Entropy of ternary arrays with restricted plaquette sums

Each site of the infinite square lattice holds 0, 1 or 2, and every 2×2 block must sum to 0, 1, 2 or 3. All such arrays have weight 1. Bound κ = lim Z^(1/N), where Z sums these weights on a rectangle of N sites with free boundaries. The entropy per site is ln κ.

Bounds are rounded outwards (lower ones down, upper ones up). Gaps and percentages come from the printed numbers.

Let λₙ and μₙ be the growth factors of Z per row on an open strip and on a cylinder, with rows of n sites. Building Z column by column instead uses a matrix S that is symmetric, because the weights are mirror symmetric. Rayleigh's principle for S, with half of a strip as trial vector, gives κ^(n−m) ≥ λₙ/λₘ for odd m < n, and tr Sⁿ gives κⁿ ≤ μₙ for even n (Calkin–Wilf).

Each growth factor is the top eigenvalue of a transfer matrix T. Rows equivalent under spatial symmetry form one class, as do those joined by a slash, which continue alike. Entry (i, j) sums the weights of all rows of class j that can follow one of class i. Rows that are forbidden, or that nothing can follow, are left out.

Strip of 1, on 0, 1, 2: T = [1 1 1; 1 1 1; 1 1 1], so λ₁ = 3.
Strip of 2, on 00, 01, 02/11, 12: T = [1 2 3 2; 1 2 3 0; 1 2 0 0; 1 0 0 0] has the characteristic factor x³ − 5x² − x + 6, so λ₂ ≈ 4.9576. Closing it changes nothing, so μ₂ = λ₂.
Strip of 3, on 000, 001, 002, 010/101, 011/102, 012, 020/111/202, 021/112, 121/212: T = [1 2 2 2 4 2 3 4 2; 1 2 2 2 4 1 3 2 0; 1 2 1 2 2 1 0 0 0; 1 2 2 2 4 0 3 0 0; 1 2 1 2 2 0 0 0 0; 1 1 1 0 0 0 0 0 0; 1 2 0 2 0 0 0 0 0; 1 1 0 0 0 0 0 0 0; 1 0 0 0 0 0 0 0 0] maps (22, 20, 13, 19, 13, 5, 9, 4, 2) to (235, 218, 144, 205, 139, 55, 100, 42, 22), so 42/4 ≤ λ₃ ≤ 100/9. Numerically, λ₃ ≈ 10.833.
Cylinder of 3, on 000, 001, 002, 011, 012, 111, 112: T = [1 3 3 3 6 1 3; 1 3 3 3 2 1 0; 1 3 0 1 0 0 0; 1 3 1 2 0 0 0; 1 1 0 0 0 0 0; 1 3 0 0 0 0 0; 1 0 0 0 0 0 0] maps (52, 45, 25, 31, 11, 21, 6) to (460, 398, 218, 274, 97, 187, 52), so 52/6 ≤ μ₃ ≤ 187/21. Numerically, μ₃ ≈ 8.8273.
Cylinder of 4, on 0000, 0001, 0002, 0011, 0012, 0101, 0102/0111, 0112, 0121, 0202/1111, 0212/1112, 1212: T = [1 4 4 4 8 2 8 8 4 3 8 2; 1 4 4 4 4 2 8 4 1 3 2 0; 1 4 1 2 2 2 2 0 1 0 0 0; 1 4 2 3 2 2 4 2 0 0 0 0; 1 2 1 1 1 0 0 0 0 0 0 0; 1 4 4 4 0 2 8 0 0 3 0 0; 1 4 1 2 0 2 2 0 0 0 0 0; 1 2 0 1 0 0 0 0 0 0 0 0; 1 1 1 0 0 0 0 0 0 0 0 0; 1 4 0 0 0 2 0 0 0 0 0 0; 1 1 0 0 0 0 0 0 0 0 0 0; 1 0 0 0 0 0 0 0 0 0 0 0] maps (288, 249, 136, 169, 60, 222, 128, 50, 35, 90, 28, 15) to (5516, 4773, 2613, 3239, 1151, 4242, 2458, 955, 673, 1728, 537, 288), so 955/50 ≤ μ₄ ≤ 673/35. Numerically, μ₄ ≈ 19.169.

Each eigenvalue lies between a Rayleigh quotient and the largest ratio (Tv)ᵢ/vᵢ of a positive vector (Collatz–Wielandt), and what follows uses those enclosures unrounded, or the exact values. The table takes the best m, and gives the least gap so far in ln κ over the entropy, Δ ≈ 0.735 per site.
n | m | κ ≥ | κ ≤ | gap/Δ | time
2 | 1 | 1.6525 | 2.2266 | 41% | <0.01 s
3 | 1 | 1.9002 | – | 22% | <0.01 s
4 | 3 | 2.0410 | 2.0925 | 3.4% | <0.01 s
5 | 3 | 2.0717 | – | 1.4% | <0.01 s
6 | 5 | 2.0784 | 2.0864 | 0.52% | 0.01 s
7 | 5 | 2.0835 | – | 0.19% | <0.01 s
8 | 7 | 2.0845 | 2.0859 | 0.091% | 0.06 s
9 | 7 | 2.08538 | – | 0.034% | 0.05 s
10 | 9 | 2.08554 | 2.08577 | 0.015% | 0.6 s
11 | 9 | 2.085690 | – | 0.0052% | 0.8 s
12 | 11 | 2.085716 | 2.085754 | 0.0025% | 9 s

Parity matters here: λ₃/λ₂ = 2.185 exceeds κ and μ₃^(1/3) = 2.067 is below κ. In ln κ, the row n = 4 lies 2.9% of Δ below the best lower bound and 0.44% above the best upper one, whereas the naive λ₄^(1/4) = 2.168 lies 5.3% above the upper.

Altogether 0.735112 ≤ ln κ ≤ 0.735131. Averaging each interaction independently, like Pauling, gives κ ≈ 3 × 31/81 = 1.1481, whose logarithm lies 81% of Δ below the lower bound.